Free energy of the hard-core lattice gas on the ruby lattice

The infinite ruby lattice has sites A to F in each cell (x,y). The bonds are A–B, A–C, A–D(−1,0), A–E(0,−1), B–C, B–D, B–F(0,−1), C–E, C–F(−1,0), D–E, D–F, E–F and their translates, where a bare letter means cell 0. Each site holds n = 0 or 1 particles. The Boltzmann weight has a factor (1 − nᵢnⱼ) for each bond and 5^nᵢ for each site. Z sums these weights on a box of N sites with free boundaries. Bound p = lim (ln Z)/N, which is −βf per site.

Bounds are rounded outwards (lower ones down, upper ones up). Gaps and percentages come from the printed numbers.

Give the states 0, 1 independent probabilities (1/6, 5/6) on A and F; (1, 0) on B, C, D and E, which breaks no exclusion. By Gibbs–Bogoliubov, p is at least any state's entropy plus its mean log weight, here 0.1502 + (5/18) ln 5, so p ≥ 0.5972.

Order the sites by y, then x, then letter, and write the weight as a product of one factor W per site, which depends on that site and on a few earlier ones, its shield. Summing over the last site turns its W into a number R(shield), and so on backwards, so each site multiplies Z by between min R and max R. Moving a positive factor from some sites in one W to their translates in another leaves p unchanged, and can make R more even. Each site is numbered 0, and its shield 1, 2, … is the first k of its list, but always includes those before the semicolon, with which it interacts.
A: D(−1,0), E(0,−1); F(−1,0), F(0,−1), E(1,−1), F(1,−1), E(2,−1), E(−1,0), F(2,−1), F(−2,0)
B: A, F(0,−1); F(−1,0), E(1,−1), F(1,−1), E(2,−1), E(−1,0), F(2,−1), F(−2,0), E(3,−1)
C: B, A, F(−1,0); E(1,−1), F(1,−1), E(−1,0), E(2,−1), F(2,−1), F(−2,0), E(−2,0)
D: B; C, E(1,−1), F(1,−1), E(2,−1), F(−1,0), F(2,−1), E(−1,0), E(3,−1), F(−2,0)
E: D, C; F(1,−1), E(1,−1), F(−1,0), E(−1,0), E(2,−1), F(2,−1), F(−2,0), E(−2,0)
F: E, D; F(1,−1), E(1,−1), E(2,−1), F(−1,0), F(2,−1), E(−1,0), E(3,−1), F(−2,0)
States that break an exclusion within the shield cannot occur, and are left out.

With nothing moved, only the sites that interact with site 0 matter.
A: W = (1 − n₀n₁)(1 − n₀n₂) · 5^n₀, so R(00) = 1 + 5 = 6, R(01) = R(10) = R(11) = 1.
B: W = (1 − n₀n₁)(1 − n₀n₂) · 5^n₀, so R(00) = 1 + 5 = 6, R(01) = R(10) = R(11) = 1.
C: With the exclusion already obeyed on 1–2, W = (1 − n₀n₁)(1 − n₀n₂)(1 − n₀n₃) · 5^n₀, so R(000) = 1 + 5 = 6, and otherwise R = 1.
D: W = (1 − n₀n₁) · 5^n₀, so R(0) = 1 + 5 = 6, R(1) = 1.
E: W = (1 − n₀n₁)(1 − n₀n₂) · 5^n₀, so R(00) = 1 + 5 = 6, R(01) = R(10) = R(11) = 1.
F: With the exclusion already obeyed on 1–2, W = (1 − n₀n₁)(1 − n₀n₂) · 5^n₀, so R(00) = 1 + 5 = 6, R(01) = R(10) = 1.
Hence 1 × 1 × 1 × 1 × 1 × 1 ≤ e^(6p) ≤ 6 × 6 × 6 × 6 × 6 × 6, and 0.000 ≤ p ≤ 1.792.

At k = 1, move factors from 1 of A to 0 of D; 2 of A to 0 of E; 1 of B to 0 of A; 2 of C to 0 of A; 1 of C to 0 of B; 1 of D to 0 of B; 2 of E to 0 of C; 2 of F to 0 of D and 1 of F to 0 of E.
A: W = (1 − n₀n₁)(1 − n₀n₂) · 5^n₀ · (4/3)^(n₁ + n₂) · (3/5)^n₀ · (1/4)^n₀, so R(00) = 1 + 3/4 = 7/4, R(01) = R(10) = 4/3, R(11) = 16/9.
B: W = (1 − n₀n₁)(1 − n₀n₂) · 5^n₀ · (5/3)^n₁ · (1/4)^n₀ · (2/3)^n₀, so R(00) = 1 + 5/6 = 11/6, R(01) = 1, R(10) = R(11) = 5/3.
C: With the exclusion already obeyed on 1–2, W = (1 − n₀n₁)(1 − n₀n₂)(1 − n₀n₃) · 5^n₀ · 4^(n₁ + n₂) · (2/3)^n₀, so R(000) = 1 + 10/3 = 13/3, R(001) = 1, and otherwise R = 4.
D: W = (1 − n₀n₁) · 5^n₀ · (3/4)^n₀ · (3/2)^n₁ · (1/6)^n₀, so R(0) = 1 + 5/8 = 13/8, R(1) = 3/2.
E: W = (1 − n₀n₁)(1 − n₀n₂) · 5^n₀ · (3/4)^n₀ · (3/2)^n₂ · (1/6)^n₀, so R(00) = 1 + 5/8 = 13/8, R(01) = R(11) = 3/2, R(10) = 1.
F: With the exclusion already obeyed on 1–2, W = (1 − n₀n₁)(1 − n₀n₂) · 5^n₀ · 6^(n₁ + n₂), and R = 1 + 5 = 6 always.
Hence 4/3 × 1 × 1 × 3/2 × 1 × 6 ≤ e^(6p) ≤ 16/9 × 11/6 × 13/3 × 13/8 × 13/8 × 6, and 0.414 ≤ p ≤ 0.902.

Next, arbitrary moved factors are optimized for each side separately, the lower one by a local search. The upper bound is then the Markov entropy decomposition, which replaces the entropy per site by that of a site given its shield. Gaps are relative to Δ ≈ 0.805, the midpoint of the best bounds.
k | shield states | p ≥ | p ≤ | gap/Δ | time
1 | 23 | 0.733 | 0.878 | 18% | 0.1 s
2 | 24 | 0.753 | 0.863 | 14% | 0.1 s
3 | 40 | 0.767 | 0.833 | 8.2% | 0.2 s
4 | 67 | 0.798 | 0.811 | 1.6% | 0.2 s
6 | 198 | 0.8033 | 0.8070 | 0.46% | 0.3 s
8 | 504 | 0.80483 | 0.80530 | 0.058% | 0.6 s
10 | 1,773 | 0.80495 | 0.80518 | 0.029% | 17 s

The Bethe approximation, 0.8293, lies 3.0% of Δ above the best upper bound. At k = 8, the upper bound is 1.792 with nothing moved, 0.8776 with one-site factors, 0.81203 with pairs, 0.80543 with triples and 0.80530 with four-site factors, as with all factors.

The local distribution that attains the k = 10 upper bound has, uncertified, ⟨nᵢ⟩ = 0.290, against 0.278 in the product state. With the weight 5^(nᵢ) changed to w^(nᵢ), w = 100/21 gives p ≤ 0.79107 and w = 21/4 gives p ≤ 0.81936. As p is convex in ln w, with slope ⟨nᵢ⟩, chords to p ≥ 0.80495 prove 0.284 ≤ ⟨nᵢ⟩ ≤ 0.296, averaged over sites. For the entropy s = p − ⟨nᵢ⟩ ln(5) that means 0.328 ≤ s ≤ 0.349, out of ln 2 = 0.693.